Weighted clusters for the SU(4) Heisenberg model on the pendant-spin trellis lattice, J = (1, 1, 1, 1)

SU(4) spins, each with four colours, sit on the infinite trellis lattice with one extra site hanging from every site. Its 2D cell has four sites (A1, A2, B1, B2), and A1(1,0) is A1 shifted by (1,0) cells. Each cell's seven bonds form four symmetry classes:
class 1, J₁ = 1: A1–A1(1,0), A2–A2(1,0) (making chains)
class 2, J₂ = 1: A1–A2, A1–A2(1,0) (making chains)
class 3, J₃ = 1: A1–A2(0,1) (making dimers)
class 4, J₄ = 1: A1–B2, A2–B1 (to the pendant sites, making dimers)
H = Σ J Pᵢⱼ counts each bond once. Pᵢⱼ swaps two sites' colours. Bound the ground-state energy per site, e.

Bounds are rounded outwards (lower ones down, upper ones up), and a tiny safety margin can shift even round values. Unless stated otherwise, gaps and percentages come from the printed numbers.

Let p₁, p₂, p₃, p₄ be the means of ⟨P⟩ over each class. Then e = 0.5 p₁ + 0.5 p₂ + 0.25 p₃ + 0.5 p₄. The contents of Young diagrams with at most four rows show p₄ ≥ −1 on a bond and 2p₁ + 2p₂ + p₃ + p₄ ≥ −3 on a six-arm star (A1, A2, B2, A1(1,0), A1(−1,0), A2(1,0), A2(0,1)). Multiplying by 0.25 and 0.25 and summing gives e ≥ −1.0000.

Any state bounds e from above. These repeat a unit along the given cell vectors, perhaps with commuting or disjoint gates on top, so that interval arithmetic can evaluate them on the infinite lattice.
optimized unit | repeated by | e ≤
eight unentangled spins | (2,0) (1,−1) | 10⁻⁶
one 8-site cluster | (2,0) (1,−1) | −0.5965
one 8-site cluster joined by two 2-site gates | (2,0) (1,−1) | −0.6018

For Anderson's cluster bound, spread one cell's total couplings, 2 for p₁, 2 for p₂, 1 for p₃ and 2 for p₄, over the matching terms in a cluster, to make an operator W. Averaged over its symmetry copies, ⟨W⟩ = 4e in the ground state, so e ≥ λ/4 for its lowest eigenvalue λ. The weights can be tuned, and other terms added with weights that cancel over equivalent places, since neither changes that average. These are four of 20 clusters tried with tuned weights, each the best trade-off of bound and simplicity in its size range, except II, picked as a weaker contrast:
I, A1 with its six neighbours: A1, A2(0,1), B2, A2, A2(1,0), A1(1,0), A1(−1,0)
II, B1 with its one neighbour and five further sites: B1, A2, A1(0,−1), A2(1,0), A2(−1,0), A2(0,−1), A2(1,−1)
III, A1 with its six neighbours and two further sites: A1, A2(0,1), B2, A2, A2(1,0), A1(1,0), A1(−1,0), A1(0,−1), A1(1,−1)
IV, A1 with its six neighbours and three further sites: A1, A2(0,1), B2, B1(0,1), A2, A2(1,0), A1(1,0), A1(−1,0), A2(−1,0), A2(2,0)

The table has certified lower bounds on e, with the number of free weights in brackets. The gap is from a row's best bound to the best trial state's energy, relative to 1.0393, that state's depth below the infinite-temperature energy 0.4375.
cluster | sites | bonds by class | equal weights | tuned weights | added pair terms | added three-site terms | gap | seconds
I | 7 | 3+4+1+1 | −1.1806 | −1.0001 (2) | none free | −1.0001 (4) | 38% | 0.6
II | 7 | 3+2+1+1 | −1.4788 | −1.4673 (1) | −1.4668 (2) | none free | 83% | 0.5
III | 9 | 4+4+3+1 | −1.1931 | −1.0001 (4) | −0.9954 (7) | not run | 38% | 1
IV | 10 | 5+6+1+2 | −1.2398 | −0.9887 (5) | −0.9665 (8) | not run | 35% | 6
On IV, tuned weights close 39% of the gap from −1.2398 and added pair terms 3.5%.

Number the sites of IV from 1 to 10. Each row's terms share its weight evenly.
for | terms | equal weight | mean in a ground state of that W | tuned weight
p₁ | 1–7, 1–8 | 0.8 | −0.008 | 1.936
p₁ | 5–6 | 0.4 | −0.397 | 0.004
p₁ | 5–9, 6–10 | 0.8 | −0.931 | 0.06
p₂ | 1–5, 1–6 | 2/3 | 0.125 | 1.939
p₂ | 5–8, 6–7 | 2/3 | −0.915 | 0.003
p₂ | 7–10, 8–9 | 2/3 | −0.961 | 0.058
p₃ | 1–2 | 1 | −0.922 | 1
p₄ | 1–3 | 1 | −0.975 | 1.189
p₄ | 2–4 | 1 | −0.985 | 0.811
Equal weights let p₂ be −0.961 on 7–10 but 0.125 on the equivalent 1–5. Tuning gives these two terms the weights 0.029 and 0.97, and both means become −0.470 in a mixture of the tuned W's lowest states. For the Young diagrams [4,4,1,1], [3,3,2,2], [4,3,2,1], [3,3,3,1], [4,2,2,2], W's lowest levels are −3.9548, −3.9544, −3.9504, −3.9476, −3.9278, and no other sector goes below the least of them. With these rounded weights, interval Cholesky factorization proves W ≥ −3.9549, so e ≥ −0.9888. The table's −0.9887 comes from a separate certificate, with the weights tuned to seven decimals.

That optimum still tells apart operators that the lattice makes equivalent. Added terms equalize the sets (a), (b) and (c) in turn.
set | added terms | mean just before its turn | weight
(a) | P on 1–9, 1–10 | 0.480 | −0.237
(a) | P on 5–7, 6–8 | 0.951 | 0.237
(b) | P on 1–4 | 0.203 | 0.207
(b) | P on 2–3 | −0.127 | −0.207
(c) | P on 5–10, 6–9 | −0.276 | −0.064
(c) | P on 7–8 | −0.089 | 0.064
The nine earlier weights are now 1.731, 0.182, 0.087, 1.71, 0.233, 0.057, 1, 1.951, 0.049. With this rounding, W ≥ −3.8662, so e ≥ −0.9666, a gain of 0.0222. With unrounded weights, the three steps bring 55%, 36% and 9% of the gain. The table's −0.9665 comes from a separate certificate, with the weights tuned to seven decimals.

The best lower bound is the table's entry for IV with added pair terms, whose certificate isn't printed. So −0.9665 ≤ e ≤ −0.6018, which is 0.6018 to 0.9665 below the unentangled state's 0.
uncertified mean | optimum of cluster IV | best trial state | difference × coefficient in e
p₁ | −0.4663 | −0.1787 | 0.1438
p₂ | −0.4199 | −0.2307 | 0.0946
p₃ | −0.2299 | 0.0107 | 0.0602
p₄ | −0.9318 | −0.7997 | 0.0661
The last column adds up to 0.3647, which is cluster IV's gap.

Retuning cluster I, without added terms, at other values of J₄ gives these bounds, beside its uncertified means:
J₄ | e ≥ | p₁ | p₂ | p₃ | p₄
0.25 | −0.7396 | −0.56 | −0.80 | −0.24 | 0.00
0.5 | −0.7501 | −0.49 | −0.56 | −0.45 | −0.45
0.75 | −0.8751 | −0.42 | −0.44 | −0.27 | −1.00
1.25 | −1.1251 | −0.42 | −0.44 | −0.27 | −1.00
1.5 | −1.2501 | −0.42 | −0.44 | −0.27 | −1.00
2 | −1.5001 | −0.42 | −0.44 | −0.27 | −1.00
Used as a trial state at another J₄, the original ground state has energy e + (0.5 p₄)(J₄ − 1), which can't be below that row's bound. Since e ≤ −0.6018, J₄ = 0.25 gives p₄ ≤ (−0.7396 + 0.6018)/(−0.375) ≤ 0.368.